Bounds on the magnetization curve of the spin-1/2 Heisenberg antiferromagnet on a modulated simple cubic lattice, J = (2/3, 1, 3/4)

Spins 1/2 sit on an infinite simple cubic lattice with a periodic pattern of couplings. Its 3D cell has two sites (A, B), and A(1,0,0) is A shifted by (1,0,0) cells. Each cell's six bonds form three symmetry classes:
class 1, J₁ = 2/3: A–A(1,0,0) (making chains)
class 2, J₂ = 1: B–B(1,0,0) (making chains)
class 3, J₃ = 3/4: A–B, A–B(0,1,0), A–B(0,0,1), A–B(0,1,1) (making sheets)
H = Σ J Sᵢ·Sⱼ − h Σ Sᶻᵢ counts each bond once, with ħ = 1. Bound the ground-state energy per site e at every h ≥ 0, and the field h* at which all spins become polarized.

Decimal bounds and ranges are rounded outwards (lower ends down, upper ends up). Gaps and the trial energy's size come from the rounded bounds.

Let c₁, c₂, c₃ be the mean of ⟨S·S⟩ over each class, and m that of ⟨Sᶻ⟩, which by site letter is m = (1/2)m(A) + (1/2)m(B). Then e = (1/3)c₁ + (1/2)c₂ + (3/2)c₃ − hm. A piece with total spin T has Tᶻ ≤ T, so any rising line under its levels, plotted against T, is an operator inequality in Tᶻ. Averaged over the piece's symmetry copies, it holds for these means in any state. S₁, S₂, … are a piece's spins as listed, and a sum of spins shares its letter with its quantum number.

The bond A–A(1,0,0) has levels −3/4, 1/4 at T = 0, 1, so c₁ ≥ max[−3/4, 2m(A) − 3/4].
The bond B–B(1,0,0) likewise gives c₂ ≥ max[−3/4, 2m(B) − 3/4].
The bond A–B likewise gives c₃ ≥ max[−3/4, m(A) + m(B) − 3/4].
(a) On the six-arm star {B, A, A(0,−1,0), A(0,0,−1), B(1,0,0), B(−1,0,0), A(0,−1,−1)}, K = S₂+…+S₇ and T = S₁+K give S₁·K = (1/2)T(T+1) − (1/2)K(K+1) − 3/8. Its lowest level for each T is −1, −3/2, −2, 3/2 at T = 1/2, 3/2, 5/2, 7/2, and Tᶻ averages to 4m(A) + 3m(B). So
  2c₂ + 4c₃ ≥ max[−2, 14m(A) + (21/2)m(B) − 43/4].
(b) The six-arm star {A, B, A(1,0,0), A(−1,0,0), B(0,1,0), B(0,0,1), B(0,1,1)} has the levels of (a), and Tᶻ averages to 3m(A) + 4m(B). So
  2c₁ + 4c₃ ≥ max[−2, (21/2)m(A) + 14m(B) − 43/4].
(c) On the square {A, B(1,0,0), B, A(1,0,0)} (opposite corners first), K = S₁+S₂, L = S₃+S₄ and T = K+L give K·L = (1/2)T(T+1) − (1/2)L(L+1) − (1/2)K(K+1). Its lowest level for each T is −2, −1, 1 at T = 0, 1, 2, and Tᶻ averages to 2m(A) + 2m(B). So
  c₁ + c₂ + 2c₃ ≥ max[−2, 2m(A) + 2m(B) − 2, 4m(A) + 4m(B) − 3].

Minimizing e under these, with c₁ ≤ 1/4, c₂ ≤ 1/4, c₃ ≤ 1/4, |m(A)| ≤ 1/2 and |m(B)| ≤ 1/2, gives a broken line:
h | optimal c₁, c₂, c₃ | optimal m(A), m(B) | e ≥
0 to 1/6 | −3/4, −3/4, −1/8 | 0, 0 | −13/16
1/6 to 1/3 | −1/2, −1/2, −1/4 | 1/8, 1/8 | −19/24 − (1/8)h
1/3 to 7/3 | −1/4, −1/4, −3/8 | 1/8, 1/4 | −37/48 − (3/16)h
7/3 to 11/3 | 0, −1/2, −1/4 | 3/8, 1/8 | −5/8 − (1/4)h
11/3 to 5 | 1/4, −5/8, −3/16 | 1/2, 1/16 | −49/96 − (9/32)h
above 5 | 1/4, 1/4, 1/4 | 1/2, 1/2 | 7/12 − (1/2)h
As e is concave in h, and its slope is at least −1/2, only the corners need proof, each by a positive combination of the inequalities. For example:
  h = 0: e = (1/12)c₁ + (1/2)(c₂ + 2c₃) + (1/4)(c₁ + 2c₃) ≥ −1/16 − 1/2 − 1/4 = −13/16
  h = 7/3: e = (1/2)(c₃ − m(A) − m(B)) + (1/6)(c₂ + 2c₃) + (1/3)(c₁ + c₂ + 2c₃ − 2m(A) − 2m(B)) ≥ −3/8 − 1/6 − 2/3 = −29/24
  h = 5: e = (1/3)(−m(A)) + (1/3)(c₁ − 2m(A)) + (1/2)(c₂ − 2m(B)) + (3/2)(c₃ − m(A) − m(B)) ≥ −1/6 − 1/4 − 3/8 − 9/8 = −23/12

Trial states give upper bounds. In the cone state the spins have azimuth 0° at A, 180° at B, advancing by 180°, 0° and 0° per cell along the axes, and one polar angle θ. So e ≤ −(7/12) sin²θ + (7/12) cos²θ − (1/2)h cos θ, which is least at cos θ = (3/14)h, up to 1.
State 1 has all spins up: c₁ = 1/4, c₂ = 1/4, c₃ = 1/4 and m = 1/2, so e ≤ 7/12 − (1/2)h.

The pieces are added one at a time below. Gaps are relative to 0.583, the size of the trial energy at h = 0. The last column is what the inequalities allow once e is at most the trial energy, before that is rounded.
h | e ≥ from bonds | with (a) | with (b) | with (c) | e ≤ | gap | m over its saturated value
0 | −1.750 | −1.063 | −0.813 | −0.813 | −0.583 (cone) | 39% | ≤ 0.53
1 | −1.750 | −1.125 | −0.987 | −0.959 | −0.636 (cone) | 55% | ≤ 0.64
2 | −1.750 | −1.282 | −1.195 | −1.146 | −0.797 (cone) | 60% | ≤ 0.75
3 | −1.750 | −1.438 | −1.403 | −1.375 | −1.065 (cone) | 53% | 0.17 to 0.86
4 | −1.750 | −1.636 | −1.636 | −1.636 | −1.440 (cone) | 34% | 0.33 to 0.96

Above h = 5 the lower bound equals the polarized state's energy, so h* ≤ 5. The cone is lower than that state up to h = 14/3. Small tilts εu, with u = −4, 5 on A, B and reversed with each step along the first axis, do better. As Σ(uᵢ − uⱼ)² is 64, 100 and 324 by class, they change a cell's energy by ε²/2 times hΣSᵢuᵢ² − ΣJSᵢSⱼ(uᵢ − uⱼ)² = (41/2)h − 1157/12, which is negative for h < 1157/246. So 4.703 ≤ h* ≤ 5.000.